Is there a complete gap above band 4 of a square lattice with plane group p4?

An atom in the infinite continuum has H = −∇² + V with

V = (cos 2x + cos 2y) − [cos(2x − y) + cos(x + 2y)].

Lengths are in units of a/2π and energies of (2πħ/a)²/2m, for a square of side a. Reciprocal vectors G = (h, j) have integer entries, and |G|² = h² + j². Bound Δ = min E₅(k) − max E₄(k), over the whole Brillouin zone of the primitive cell.

Bounds are rounded outwards (lower ones down, upper ones up), and squared distances are rounded up. Percentages and bounds on Δ come from the printed numbers, unless marked “before rounding” or “by slope”.

Term by term V ≥ −(1×2 + 1×2) = −4, and subdividing the cell proves V ≥ v = −2.98. Treated as separate oscillators (uncertified), the wells give Δ ≈ 0.72.

well at (in units of π) | per primitive cell | V | curvatures κ | quanta √(2κ) | lowest level
(0.45, 0.68) | 4 | −2.98 | 5.78, 7.71 | 3.40, 3.93 | 0.69
(0, 0) | 1 | 0 | 1.00, 1.00 | 1.41, 1.41 | 1.41

Symmetry and time reversal leave 1/4 of the zone, a triangle with corners Γ = (0, 0), M = (1/2, 1/2) and M′ = (1/2, −1/2), where |k|² ≤ 1/2. Plane waves up to a cutoff give upper bounds. On the rest H(k) ≥ d(G) = (|G| − |k|max)² − 2.98. If every d exceeds 1.7, subtracting Σ V|G⟩⟨G|V/(d − 1.7) over them (Schur) gives a lower matrix, whose levels below 1.7 are lower bounds at every k. Where a coarse search puts the edges, the two matrices give:

G² up to | waves | least d | E₄ at Γ | E₅ at Γ
2 | 9 | (√4 − 0.707)² − 2.98 ≈ −1.3 | ≤ 0.691, no lower bound | ≤ 1.349, no lower bound
5 | 21 | (√8 − 0.707)² − 2.98 ≈ 1.5 | ≤ 0.538, no lower bound | ≤ 1.236, no lower bound
13 | 45 | (√16 − 0.707)² − 2.98 ≈ 7.9 | [0.4214, 0.4287] | [1.1729, 1.1772]
29 | 97 | (√32 − 0.707)² − 2.98 ≈ 21.5 | [0.425531, 0.425565] | [1.175316, 1.175330]

With 97 waves, the symmetry points and corners show that Δ ≤ 1.176 − 0.425 = 0.751:

k | levels for V = 0 | lower bands, roughly | E₄ | E₅
Γ | 0, 1 (×4) | −0.45, 0.06, 0.06 | [0.425, 0.426] | [1.175, 1.176]
X = (1/2, 0) | 1/4 (×2), 5/4 (×4) | −0.31, −0.20, 0.14 | [0.337, 0.338] | [1.286, 1.287]
M | 1/2 (×4), 5/2 (×8) | −0.18, −0.08, −0.08 | [0.094, 0.095] | [1.597, 1.598]

In between, use that H(k) − |k|² is affine in k. Cut the domain into six cells and freeze the four lowest states of each centre. Their top Ritz value is at least E₄ and convex in k, so the corners prove E₄ ≤ 0.503:

corners | top Ritz value there
Γ, (1/4, 0), (1/4, −1/4) | 0.503, 0.421, 0.415
Γ, (1/4, 1/4), (1/4, 0) | 0.501, 0.410, 0.423
(1/4, −1/4), (1/2, 0), M′ | 0.356, 0.473, 0.163
(1/4, 0), (1/4, 1/4), (1/2, 0) | 0.422, 0.391, 0.403
(1/4, 0), (1/2, 0), (1/4, −1/4) | 0.429, 0.379, 0.385
(1/4, 1/4), M, (1/2, 0) | 0.352, 0.157, 0.494

For E₅, cut the domain afresh, and in each cell add to the lower matrix a large multiple of the projector on the centre's four lowest states. That has rank four, so the least eigenvalue μ is still at most E₅. For any point c, μ − |k − c|² is concave in k, so its least value at the corners bounds the whole cell. With rounded entries this gives E₅ ≥ 1.131:

corners | μ there | c | squared distance to c | least difference
Γ, (1/4, 0), (1/4, −1/4) | 1.133, 1.225, 1.281 | Γ | 0, 0.063, 0.125 | 1.133
Γ, (1/4, 1/4), (1/4, 0) | 1.131, 1.300, 1.224 | Γ | 0, 0.125, 0.063 | 1.131
(1/4, −1/4), (1/2, 0), M′ | 1.333, 1.178, 1.565 | (1/2, 0) | 0.125, 0, 0.250 | 1.178
(1/4, 0), (1/4, 1/4), (1/2, 0) | 1.227, 1.316, 1.252 | (0.33, 0) | 0.007, 0.069, 0.029 | 1.220
(1/4, 0), (1/2, 0), (1/4, −1/4) | 1.219, 1.275, 1.299 | (0.26, 0) | 0.001, 0.058, 0.063 | 1.217
(1/4, 1/4), M, (1/2, 0) | 1.325, 1.565, 1.159 | (1/2, 0) | 0.125, 0.250, 0 | 1.159

Conversely, E₄ ≥ 0.425531 at Γ and E₅ ≤ 1.175330 there too, so Δ ≤ 0.749799. The slack is the distance to that, as a share of its size. Now bisect the worst cell repeatedly, each half keeping its parent's bound if that is better. Here the corner values and distances aren't rounded. For comparison, the last column uses only that √(E + 2.98) has slope at most 1 in k, with at least as many cells.

cells | max E₄ ≤ | min E₅ ≥ | Δ ≥ | slack | time | Δ ≥, by slope
1 + 1 | 0.746 | 0.978 | 0.232 | 69% | 7 ms | −3.203
6 + 6 | 0.503 | 1.131 | 0.628 | 16% | 84 ms | −0.884
24 + 24 | 0.4279 | 1.1751 | 0.7472 | 0.35% | 0.3 s | −0.013
100 + 100 | 0.425570 | 1.175316 | 0.749746 | 0.0071% | 1.3 s | 0.449

So 0.749746 ≤ Δ ≤ 0.749799, and the gap is complete. Before rounding, the cutoff's uncertainty in the two levels behind the upper bound makes up 91% of this interval. Discarding the cells whose bounds rule them out puts the maximum within 0.018 of Γ and the minimum within 0.0056 of Γ, up to symmetry. The oscillator estimate is about 0.96 times the gap.

The same proof at other depths gives:

V scaled by | max E₄ | min E₅ | Δ
0.25 | [1.256, 1.258] | [1.094, 1.095] | [−0.164, −0.161]
0.5 | [1.044, 1.045] | [1.144, 1.145] | [0.099, 0.101]
0.75 | [0.764, 0.766] | [1.167, 1.168] | [0.401, 0.404]
1 | [0.425531, 0.425570] | [1.175316, 1.175330] | [0.749746, 0.749799]

The gap opens between 0.25 and 0.5 times this depth.